Testing 13 moments of two boson modes

The a are boson annihilation operators. Does any state have these means?
  (a) ⟨a₁²⟩ = −0.26, ⟨a₁a₂⟩ = −0.04, ⟨a₁a₂²⟩ = 0.2, ⟨a₁†a₁⟩ = 0.58, ⟨a₂†a₁⟩ = −0.04, ⟨a₂†a₂⟩ = 0.3, ⟨a₂†a₂²⟩ = 0, ⟨a₂†²a₁⟩ = 0.3, ⟨a₂†²a₂²⟩ = 0, ⟨a₂†a₁a₂²⟩ = −0.2, ⟨a₂†a₁²a₂⟩ = 0.1, ⟨a₂†²a₁a₂⟩ = 0.4, ⟨a₁†a₂†a₁a₂⟩ = 0.06
  (b) ⟨a₁²⟩ = −0.2, ⟨a₁a₂⟩ = 0, ⟨a₁a₂²⟩ = 0, ⟨a₁†a₁⟩ = 0.2, ⟨a₂†a₁⟩ = 0.2, ⟨a₂†a₂⟩ = 0.7, ⟨a₂†a₂²⟩ = −0.4, ⟨a₂†²a₁⟩ = 0.2, ⟨a₂†²a₂²⟩ = 0.5, ⟨a₂†a₁a₂²⟩ = 0.1, ⟨a₂†a₁²a₂⟩ = −0.2, ⟨a₂†²a₁a₂⟩ = 0, ⟨a₁†a₂†a₁a₂⟩ = 0
  (c) ⟨a₁²⟩ = 0.2, ⟨a₁a₂⟩ = −0.1, ⟨a₁a₂²⟩ = −0.2, ⟨a₁†a₁⟩ = 0.9, ⟨a₂†a₁⟩ = −0.4, ⟨a₂†a₂⟩ = 0.3, ⟨a₂†a₂²⟩ = 0, ⟨a₂†²a₁⟩ = −0.5, ⟨a₂†²a₂²⟩ = 0.4, ⟨a₂†a₁a₂²⟩ = 0, ⟨a₂†a₁²a₂⟩ = 0, ⟨a₂†²a₁a₂⟩ = −0.2, ⟨a₁†a₂†a₁a₂⟩ = 0.2
  (d) ⟨a₁²⟩ = 0.4, ⟨a₁a₂⟩ = −0.1, ⟨a₁a₂²⟩ = 0, ⟨a₁†a₁⟩ = 0.2, ⟨a₂†a₁⟩ = −0.1, ⟨a₂†a₂⟩ = 0.2, ⟨a₂†a₂²⟩ = −0.1, ⟨a₂†²a₁⟩ = −0.1, ⟨a₂†²a₂²⟩ = 0.2, ⟨a₂†a₁a₂²⟩ = −0.2, ⟨a₂†a₁²a₂⟩ = 0, ⟨a₂†²a₁a₂⟩ = 0.2, ⟨a₁†a₂†a₁a₂⟩ = 0

(a) For A = x₁·a₂ + x₂·a₁†a₂† + x₃·a₂†a₁ + x₄·a₂†a₂ with real x, every state has ⟨A†A⟩ = xᵀMx ≥ 0. Here Mᵢⱼ is the real part of ⟨Oᵢ†Oⱼ⟩, for the operators O in A. The given means are real, so the adjoint of each operator has the same mean:
  M₁₁ = ⟨a₂†a₂⟩; M₁₂ = ⟨a₁a₂²⟩; M₁₃ = ⟨a₂†²a₁⟩; M₁₄ = ⟨a₂†a₂²⟩
  M₂₂ = 1 + ⟨a₁†a₁⟩ + ⟨a₂†a₂⟩ + ⟨a₁†a₂†a₁a₂⟩; M₂₃ = ⟨a₁²⟩ + ⟨a₂†a₁²a₂⟩; M₂₄ = ⟨a₁a₂⟩ + ⟨a₂†a₁a₂²⟩
  M₃₃ = ⟨a₁†a₁⟩ + ⟨a₁†a₂†a₁a₂⟩; M₃₄ = ⟨a₂†a₁⟩ + ⟨a₂†²a₁a₂⟩
  M₄₄ = ⟨a₂†a₂⟩ + ⟨a₂†²a₂²⟩
With the given numbers, M = [[0.3, 0.2, 0.3, 0], [0.2, 1.94, −0.16, −0.24], [0.3, −0.16, 0.64, 0.36], [0, −0.24, 0.36, 0.3]]. No principal 2 × 2 minor is negative. Completing squares,
  50xᵀMx = (5/3)(3x₁ + 2x₂ + 3x₃)² + (3/5)(−4x₂ + 6x₃ + 5x₄)² + (1/18165)(1211x₂ − 54x₃)² − (5765/1211)x₃².

The squared forms are independent, so a negative coefficient makes xᵀMx negative for some x, and no state has these means. For example, A = a₂ − a₂†a₁ + a₂†a₂ demands −2⟨a₂†a₁⟩ + ⟨a₁†a₁⟩ + 2⟨a₂†a₂⟩ − 2⟨a₂†²a₁⟩ + 2⟨a₂†a₂²⟩ − 2⟨a₂†²a₁a₂⟩ + ⟨a₁†a₂†a₁a₂⟩ + ⟨a₂†²a₂²⟩ ≥ 0, but −2·(−0.04) + 0.58 + 2·0.3 − 2·0.3 − 2·0.4 + 0.06 = −0.08.

(b) With the given numbers, M = [[0.7, 0, 0.2, −0.4], [0, 1.9, −0.4, 0.1], [0.2, −0.4, 0.2, 0.2], [−0.4, 0.1, 0.2, 1.2]]. Completing squares,
  10xᵀMx = (1/7)(7x₁ + 2x₃ − 4x₄)² + (2/35)(−14x₂ + 5x₃ + 11x₄)² + (7/10)(7x₂ + 2x₄)² − (53/2)x₂².

No state has these means: A = a₂ − 3a₂†a₁ − a₁†a₂† + a₂†a₂ demands 1 − 2⟨a₁a₂⟩ − 6⟨a₂†a₁⟩ + 6⟨a₁²⟩ + 10⟨a₁†a₁⟩ + 3⟨a₂†a₂⟩ − 2⟨a₁a₂²⟩ − 6⟨a₂†²a₁⟩ + 2⟨a₂†a₂²⟩ − 2⟨a₂†a₁a₂²⟩ − 6⟨a₂†²a₁a₂⟩ + 6⟨a₂†a₁²a₂⟩ + 10⟨a₁†a₂†a₁a₂⟩ + ⟨a₂†²a₂²⟩ ≥ 0, but 1 − 6·0.2 + 6·(−0.2) + 10·0.2 + 3·0.7 − 6·0.2 + 2·(−0.4) − 2·0.1 + 6·(−0.2) + 0.5 = −0.2.

(c) With the given numbers, M = [[0.3, −0.2, −0.5, 0], [−0.2, 2.4, 0.2, −0.1], [−0.5, 0.2, 1.1, −0.6], [0, −0.1, −0.6, 0.7]]. Completing squares,
  10xᵀMx = (1/3)(3x₁ − 2x₂ − 5x₃)² + (1/6)(−2x₂ + 4x₃ − 9x₄)² + (2/11)(11x₂ − 2x₄)² − (159/22)x₄².

No state has these means: A = a₂ + a₂†a₁ + a₂†a₂ demands 2⟨a₂†a₁⟩ + ⟨a₁†a₁⟩ + 2⟨a₂†a₂⟩ + 2⟨a₂†²a₁⟩ + 2⟨a₂†a₂²⟩ + 2⟨a₂†²a₁a₂⟩ + ⟨a₁†a₂†a₁a₂⟩ + ⟨a₂†²a₂²⟩ ≥ 0, but 2·(−0.4) + 0.9 + 2·0.3 + 2·(−0.5) + 2·(−0.2) + 0.2 + 0.4 = −0.1.

(d) With the given numbers, M = [[0.2, 0, −0.1, −0.1], [0, 1.4, 0.4, −0.3], [−0.1, 0.4, 0.2, 0.1], [−0.1, −0.3, 0.1, 0.4]]. Completing squares,
  10xᵀMx = (1/2)(2x₁ − x₃ − x₄)² + (1/6)(8x₂ + 3x₃ + x₄)² + (1/30)(10x₂ − 13x₄)² − (23/10)x₄².

No state has these means: A = a₂ + 3a₂†a₁ − a₁†a₂† − a₂†a₂ demands 1 + 2⟨a₁a₂⟩ − 6⟨a₂†a₁⟩ − 6⟨a₁²⟩ + 10⟨a₁†a₁⟩ + 3⟨a₂†a₂⟩ − 2⟨a₁a₂²⟩ + 6⟨a₂†²a₁⟩ − 2⟨a₂†a₂²⟩ + 2⟨a₂†a₁a₂²⟩ − 6⟨a₂†²a₁a₂⟩ − 6⟨a₂†a₁²a₂⟩ + 10⟨a₁†a₂†a₁a₂⟩ + ⟨a₂†²a₂²⟩ ≥ 0, but 1 + 2·(−0.1) − 6·(−0.1) − 6·0.4 + 10·0.2 + 3·0.2 + 6·(−0.1) − 2·(−0.1) + 2·(−0.2) − 6·0.2 + 0.2 = −0.2.